Effective mass along ∇z from the ground state's density, in a tetragonal lattice with space group P4₂/mbc

In the infinite continuum, H = −∇² + (∇²√ρ)/√ρ has ground state √ρ, where

ρ = 1 − 0.35 C₁ − 0.35 C₂
C₁ = cos 2x cos z − cos 2y cos z
C₂ = sin 2x sin y − sin x sin 2y

The coordinates are the phases of the reciprocal basis vectors, in which ∇² = ∂x² + ∂y² + 0.75∂z². For small k along ∇z the lowest band is φ|k|². Bound φ = m/m*, which is also a mean-field condensate's superfluid fraction at this density.

Bounds are rounded outwards (lower ones down, upper ones up). Percentages come from the printed numbers.

For periodic u, the state √ρ exp(iκ(z + u)) has energy κ²J, where J = ⟨ρ|∇(z + u)|²⟩ is a mean over the cell. The best u is exact to order κ², so φ = min J/0.75. Subdividing the cell proves 0.13 ≤ ρ ≤ 1.87, so φ ≥ 0.13. By Cauchy–Schwarz, any conserved current also gives a lower bound. A uniform one gives φ ≥ 1/⟨1/ρ⟩ ≥ 0.83, and straight streamlines (Leggett) the mean of each line's harmonic mean, φ ≥ 0.92. At fixed z, ρ averages to 1, so no u(z) improves on φ ≤ 1.

Any u has a residual r = ∇·ρ∇(z + u), and correcting it would lower J by exactly ⟨r (−∇·ρ∇)⁻¹ r⟩. Replacing ρ there by its extremes puts the minimum between J − R/0.13 and J − R/1.87, where R = ⟨r (−∇²)⁻¹ r⟩. These seven waves are needed, with −∇²f = tf:

wave | t | mean square
f₁ = cos 2x sin z − cos 2y sin z | 4.75 | 1/2
f₂ = sin 2z | 3 | 1/2
f₃ = sin 2x sin y sin z + sin x sin 2y sin z | 5.75 | 1/4
f₄ = cos 2x cos 2y sin 2z | 11 | 1/8
f₅ = sin 3x sin 2y sin z + sin 2x sin 3y sin z | 13.75 | 1/4
f₆ = sin 4x sin y sin z + sin x sin 4y sin z | 17.75 | 1/4
f₇ = cos 4x sin 2z + cos 4y sin 2z | 19 | 1/2

∇z·∇C₁ = −0.75 f₁ and ∇z·∇C₂ = 0. So u = 0 has r = 0.2625 f₁ and R = 0.2625²×(1/2)/4.75 ≈ 0.007253, giving 0.925 ≤ φ ≤ 0.995. Next vary u in f₁.

−∇·(C₁∇f₁) = (3/4) f₂ − (11/2) f₄ + (19/8) f₇
−∇·(C₂∇f₁) = (11/8) f₃ − (27/8) f₅ + (35/8) f₆

With coefficient c₁, J = 0.75 − 0.2625 c₁ + 2.375 c₁². Near its minimum, u = 0.055 f₁ has J ≈ 0.74275 and
r = 0.00125 f₁ + 0.0144375 f₂ + 0.02646875 f₃ − 0.105875 f₄ − 0.06496875 f₅ + 0.08421875 f₆ + 0.04571875 f₇.
Then R ≈ 0.000424 (its largest parts being 30% from f₄, 24% from f₆ and 18% from f₅), so 0.9859 ≤ φ ≤ 0.9901. The best u has the symmetry of ∇z·∇ρ, and all such waves up to a cutoff give:

symmetrized waves in u | J/0.75 ≤ | φ ≥ | φ ≤ | width/(1 − φ) | time
2 with t ≤ 4.75 | 0.9903 | 0.9861 | 0.9900 | 38% | 0.8 ms
5 with t ≤ 7 | 0.9903 | 0.9864 | 0.9900 | 35% | 13 ms
11 with t ≤ 12 | 0.9901 | 0.9873 | 0.9899 | 25% | 0.9 ms
25 with t ≤ 20.75 | 0.98969 | 0.98933 | 0.98966 | 3.2% | 1 ms
56 with t ≤ 35 | 0.98964 | 0.98952 | 0.98963 | 1.1% | 1 ms
125 with t ≤ 58.75 | 0.989619 | 0.989602 | 0.989618 | 0.15% | 2 ms
275 with t ≤ 99 | 0.9896159 | 0.9896138 | 0.9896158 | 0.019% | 18 ms
508 with t ≤ 147 | 0.98961548 | 0.98961519 | 0.98961546 | 0.0026% | 26 ms

So 1.01049351 ≤ m*/m ≤ 1.01049379. Second order in ρ − 1 gives 1 − 0.007253/0.75, which is provably too high, by about 6.9% of 1 − φ. Along ∇x, φ lies in [0.9380, 0.9382], so that direction is heavier.

Changing the modulation gives:

ρ | second order | certified φ
1 − 0.175 C₁ − 0.175 C₂ | 0.9976 | [0.9975, 0.9976]
1 − 0.35 C₂ | 1 | 1
1 − 0.35 C₁ | 0.9903 | [0.9899, 0.9900]